Moments of a positive wave function for a quadratic-plus-sextic potential in four dimensions

(a) A particle in four dimensions has H = −∇² + V with V = r⁶/4 − 6r² (ħ²/2m = 1). E₀ is its lowest energy. Enclose E₀ by the method of Handy and Bessis, with no trial state.
(b) As in (a), with V = 4r⁶ − 6r².

Bounds are rounded outwards (lower ones down, upper ones up). Gaps and percentages come from the rounded numbers as printed.

(a) The ground state has no node, so work among radial states. Here ∇²ψ = ψ″ + 3ψ′/r, with weight r³.

The lowest eigenfunction ψ is positive, so μₙ = (r²ⁿ e^(−r⁴/8), ψ) are moments of a positive measure; set μ₀ = 1. Moving H onto the test function gives Eμₙ = (H(r²ⁿ e^(−r⁴/8)), ψ), which fixes each next moment.

Eμ₀ = −3μ₁ gives μ₁ = −E/3. Now μ₁ ≥ 0, that is E ≤ 0.

Eμ₁ = −8μ₀ − μ₂ gives μ₂ = (E² − 24)/3. By Cauchy–Schwarz, μ₀μ₂ − μ₁² ≥ 0, that is E² − 36 ≥ 0. Its real zeros are near −6.0000 and 6.00. It is negative on [−5.99, 0], so E₀ < −5.99.

Eμ₂ = μ₃ − 24μ₁ gives μ₃ = (E³ − 48E)/3. By Cauchy–Schwarz, μ₁μ₃ − μ₂² ≥ 0, that is −E⁴ + 48E² − 288 ≥ 0. Its real zeros are near −6.40083, −2.65, 2.65 and 6.40. It is negative for E ≤ −6.401, so E₀ > −6.401.

Eμ₃ = 3μ₄ − 48μ₂ gives μ₄ = (E⁴ − 1152)/9. By Cauchy–Schwarz, μ₂μ₄ − μ₃² ≥ 0, that is −E⁶ + 132E⁴ − 4032E² + 13824 ≥ 0. Its real zeros are near −9.38, −6.33624, −1.98, 1.98, 6.34 and 9.38. It is negative on [−6.336, −5.99], so E₀ < −6.336.

So −6.401 ≤ E₀ ≤ −6.336, a gap of 1.3% of the zero-point energy (4.96). Numerically (uncertified) E₀ ≈ −6.3543. On the same scale the lower bound misses it by 0.94%, and the upper bounds 0.000, −5.990 and −6.336 by 128%, 7.3% and 0.37%.

(b) The lowest eigenfunction ψ is positive, so μₙ = (r²ⁿ e^(−r⁴/2), ψ) are moments of a positive measure; set μ₀ = 1. Moving H onto the test function gives Eμₙ = (H(r²ⁿ e^(−r⁴/2)), ψ), which fixes each next moment.

Eμ₀ = 6μ₁ gives μ₁ = E/6. Now μ₁ ≥ 0, that is E ≥ 0.

Eμ₁ = 14μ₂ − 8μ₀ gives μ₂ = (E² + 48)/84. By Cauchy–Schwarz, μ₀μ₂ − μ₁² ≥ 0, that is 36 − E² ≥ 0. Its real zeros are near −6.00 and 6.000. It is negative for E ≥ 6.1, so E₀ < 6.1.

Eμ₂ = 22μ₃ − 24μ₁ gives μ₃ = (E³ + 384E)/1848. By Cauchy–Schwarz, μ₁μ₃ − μ₂² ≥ 0, that is −E⁴ + 408E² − 6336 ≥ 0. Its real zeros are near −19.8, −4.02, 4.0212 and 19.8. It is negative on [0, 4.02], so E₀ > 4.02.

So 4.02 ≤ E₀ ≤ 6.10, a gap of 27% of the zero-point energy (7.68). Numerically (uncertified) E₀ ≈ 4.856. On the same scale the lower bounds 0.00 and 4.02 miss it by 63% and 11%, and the upper by 16%.